Bound states of a network with five attractive vertices and four leads

The wires are AC, AE, BG, BH, DE, DF, EG of length 1; AB, CD, EH, FH of length 2. Half-infinite leads start at B and E (three of them). A continuous ψ has the energy ∫ψ′² + Σαψ(vertex)², with α = −2 at C, E and F; α = −1 at G and H; α = 0 at A, B and D. Count the levels λ = −κ² below the continuum, and bound them.

Bounds on λ and κ are rounded outwards (lower ones down, upper ones up), and for the supersolution κ coth κℓ is rounded down and κ/sinh κℓ up. Percentages and factors come from the printed bounds, and are rounded up.

For given vertex values, named after the vertices, the least energy is approached with ψ linear on the wires and nearly constant on the leads:

5A²/2 + 5B²/2 − C²/2 + 5D²/2 + 3E²/2 − F²/2 + G² + H² − AB − 2AC − 2AE − 2BG − 2BH − CD − 2DE − 2DF − 2EG − EH − FH
= −(1/2)(C + 2A + D)² − (1/2)(F + 2D + H)² + (G − B − E)² + (9/2)(A − B/9 + 2D/9 − 2E/9)² + (13/9)(B + D/13 − 10E/13 − 9H/13)² + (62/13)(D − 9E/62 + 7H/31)² − (21/31)(E + 23H/14)² + (67/28)H².

With three negative squares, there are exactly three negative levels.

Cutting every wire at its midpoint lowers all levels, and forcing ψ = 0 at a vertex's neighbours raises the lowest. Either way, each attractive vertex is left at the centre of a star, whose κ solves one equation.

vertex | cut star | pinned star
C, F | κ[tanh(κ/2) + tanh(κ)] = 2, κ ≤ 1.362 | κ[coth(κ) + coth(2κ)] = 2, κ ≥ 0.742
E | κ[3 + 3 tanh(κ/2) + tanh(κ)] = 2, κ ≤ 0.482 | unbound: Σ1/ℓ = 7/2 ≥ 2
G | κ[2 tanh(κ/2)] = 1, κ ≤ 1.044 | unbound: Σ1/ℓ = 2 ≥ 1
H | κ[tanh(κ/2) + 2 tanh(κ)] = 1, κ ≤ 0.67 | unbound: Σ1/ℓ = 2 ≥ 1

So −1.86 ≤ λ₁ ≤ −0.550.

For given vertex values, the least energy plus κ²∫ψ² is a quadratic form. Its matrix Q has the diagonal α + κ×(leads) + Σκ coth κℓ and the off-diagonals −κ/sinh κℓ. At κ = 0.99, (κ coth κℓ, κ/sinh κℓ) is (1.307, 0.854) for ℓ = 1; (1.028, 0.279) for ℓ = 2. Rounded down and applied to (14, 4, 51, 18, 6, 54, 6, 9), Q gives

A: 3.642×14 − 0.279×4 − 0.854×(51 + 6) = 1.194
B: 4.632×4 − 0.279×14 − 0.854×(6 + 9) = 1.812
C: 0.335×51 − 0.854×14 − 0.279×18 = 0.107
D: 3.642×18 − 0.279×51 − 0.854×(6 + 54) = 0.087
E: 5.919×6 − 0.854×(14 + 18 + 6) − 0.279×9 = 0.551
F: 0.335×54 − 0.854×18 − 0.279×9 = 0.207
G: 1.614×6 − 0.854×(4 + 6) = 1.144
H: 2.363×9 − 0.854×4 − 0.279×(6 + 54) = 1.111

Such a positive vector with no negative row (a supersolution) makes Q positive semidefinite, so λ₁ ≥ −0.9801. In general Q has one negative pivot for each level below −κ². Take the pivots from A to H.

At κ = 0.985 they are 3.63, 4.60, 0.126, 3.01, 4.80, 0.057, 1.18, 0.100, and at 0.984 the negative one is H's −0.061, so −0.9703 ≤ λ₁ ≤ −0.9682.
At κ = 0.883 they are 3.43, 4.29, −0.044, 5.62, 6.18, 0.043, 1.18, 0.016, and at 0.882 the negative ones are C's −0.046 and H's −0.15, so −0.7797 ≤ λ₂ ≤ −0.7779.
At κ = 0.291 they are 2.61, 2.82, −0.800, 2.89, 2.11, −0.785, 0.249, 0.010, and at 0.29 the negative ones are C's −0.80, F's −0.79 and H's −0.00098, so −0.08469 ≤ λ₃ ≤ −0.08410.

Against those upper bounds, κ² of the deepest cut stars overstates the binding energies by at most 92%, a factor of 2.4 and a factor of 13, and the supersolution, with κ set just above the numerical ground state's, overstates the first by at most 1.3%.

With R the inverse of the zero-energy form's matrix, changing one α by −1/Rᵥᵥ makes that form singular, and a level passes through zero.

vertex | α | Rᵥᵥ | the count becomes
A | 0 | 35/201 | 4 for α < −201/35 ≈ −5.74
B | 0 | −7/201 | 2 for α ≥ 201/7 ≈ 28.7
C | −2 | −244/201 | 2 for α ≥ −287/244 ≈ −1.18
D | 0 | 18/67 | 4 for α < −67/18 ≈ −3.72
E | −2 | −70/201 | 2 for α ≥ 61/70 ≈ 0.871
F | −2 | −86/67 | 2 for α ≥ −105/86 ≈ −1.22
G | −1 | −178/201 | 2 for α ≥ 23/178 ≈ 0.129
H | −1 | 28/67 | 4 for α < −95/28 ≈ −3.39